Band bottom of a tetragonal array of quantum dots with space group P42₁2

A particle in the infinite continuum has H = −∇²/(4π²) + V. The cell is spanned by perpendicular vectors of lengths 1, 1 and 0.8. With centres in fractional coordinates, V = −1 in cubes of side 0.16 (parallel to the axes) centred at (0.05, 1/4, 0.3), (1/4, 0.05, 0.7), (1/4, 0.55, 0.3), (0.45, 3/4, 0.7), (0.55, 1/4, 0.7), (3/4, 0.45, 0.3), (3/4, 0.95, 0.7) and (0.95, 3/4, 0.3); and V = 0 elsewhere. Bound its least energy E₀.

Bounds are rounded outwards (lower ones down, upper ones up), and each term in a sum's upper bound is rounded up. Percentage widths come from the printed numbers.

The cubes fill f = 8×0.16³/0.8 ≈ 0.04096 of the cell. So ⟨V⟩ ≈ −0.040960, its variance is σ² ≈ 0.03928, and −1 ≤ E₀ ≤ −0.04096. Wave vectors are listed in the reciprocal basis, so exp(2πi G·r) is periodic for integers G = (h, j, l), and |G|² = h² + j² + 1.5625l². The ground state is periodic, and every wave but the constant has kinetic energy t = |G|² ≥ 1. Temple's bound is ⟨V⟩ − σ²/(1 − 1 − ⟨V⟩) ≥ −1.000, no better than min V. Capping all those t at 1 lowers H to 1 + V minus the projector on the constant. So E is a lower bound if 1 + V − E is positive, with harmonic mean at least 1. At E = −0.20239 that mean is 1/(0.04096/0.20239 + 0.95904/1.20239) ≈ 1.000007.

The Fourier coefficients are V(G) = V f F S, where F is the product of sin x/x at x = π × side × each Cartesian component of G, and S is the mean of exp(−2πi G·r) over the centres. Let w sum |V(G)|² over a set of equivalent G, so that by Parseval the w total σ². Among the first shells, it vanishes for (1, 0, 0), (1, 1, 0) and (1, 1, 1). Off the constant, H ≥ t − 1, so by the Schur complement any E below 0 with Σ w/(t − 1 − E) ≤ ⟨V⟩ − E is a lower bound. Try E = −0.04979, with F and w calculated from unrounded values:

G | count | t | F | S | w | w/(t − 0.95021) ≤
(0, 0, 1) | 2 | 1.5625 | 0.935 | −0.309 | 0.000280 | 0.000458
(1, 0, 1) | 8 | 2.5625 | 0.897 | −0.452i | 0.002207 | 0.001369
(2, 0, 0) | 4 | 4 | 0.840 | −0.095 | 4.32×10⁻⁵ | 0.000015
(2, 1, 0) | 8 | 5 | 0.805 | −0.294 | 0.000751 | 0.000186
(2, 0, 1) | 8 | 5.5625 | 0.786 | 0.030 | 7.21×10⁻⁶ | 0.000002

The remaining 0.035992, or 92% of σ², has t ≥ 6.25 and adds at most 0.006792. The total, 0.008822, is under ⟨V⟩ − E ≥ 0.008829, so E₀ ≥ −0.04979, which beats −0.20239.

Now keep all waves below t = Λ, and write [g] for a function's matrix in them. Schur's bound subtracts ([V²] − [V]²)/(Λ − 1 − E) from [V]. Capping the kinetic energy at Λ replaces [V] by [1/(Λ + V − E)]⁻¹ − Λ + E, since a positive g is at least [1/g]⁻¹. Either way, E is a lower bound if t plus that matrix has no eigenvalue below E.

waves | Λ | Ritz (upper) | Schur | capped | width/(⟨V⟩ − E₀) | time
1 | 1 | −0.04 | −0.22 | −0.21 | 4683% | 4 ms
19 | 3.56 | −0.042 | −0.057 | −0.057 | 413% | 5 ms
47 | 6.25 | −0.0421 | −0.0495 | −0.0493 | 198% | 9 ms
153 | 13 | −0.0437 | −0.0461 | −0.0460 | 63% | 58 ms
395 | 24.25 | −0.04446 | −0.04518 | −0.04516 | 19% | 0.7 s
1011 | 45 | −0.04459 | −0.04488 | −0.04488 | 8.0% | 9.8 s

So −0.04488 ≤ E₀ ≤ −0.04459. The table's percentages take ⟨V⟩ − E₀ as 0.00363. From 153 waves on, the width falls about as Λ^−1.7. The Ritz state has kinetic energy 0.0039, and 4.9% of its weight in the cubes, which fill 4.1%.

Second-order perturbation theory has Σw/t ≈ 0.000179 + 0.000861 + 0.000011 + 0.000150 + 0.000001, plus at most 0.005759. Its energy, in [−0.04793, −0.04216], isn't placed on either side of E₀ by these bounds.

At other strengths:

V scaled by | ⟨V⟩ | capped, one wave | E₀ from 395 waves
−1 | 0.04096 | 0.02069 | [0.03743, 0.03794]
0.25 | −0.01024 | −0.01342 | [−0.010485, −0.010446]
1 | −0.04096 | −0.20239 | [−0.04516, −0.04446]
4 | −0.16384 | −3.05366 | [−0.256, −0.236]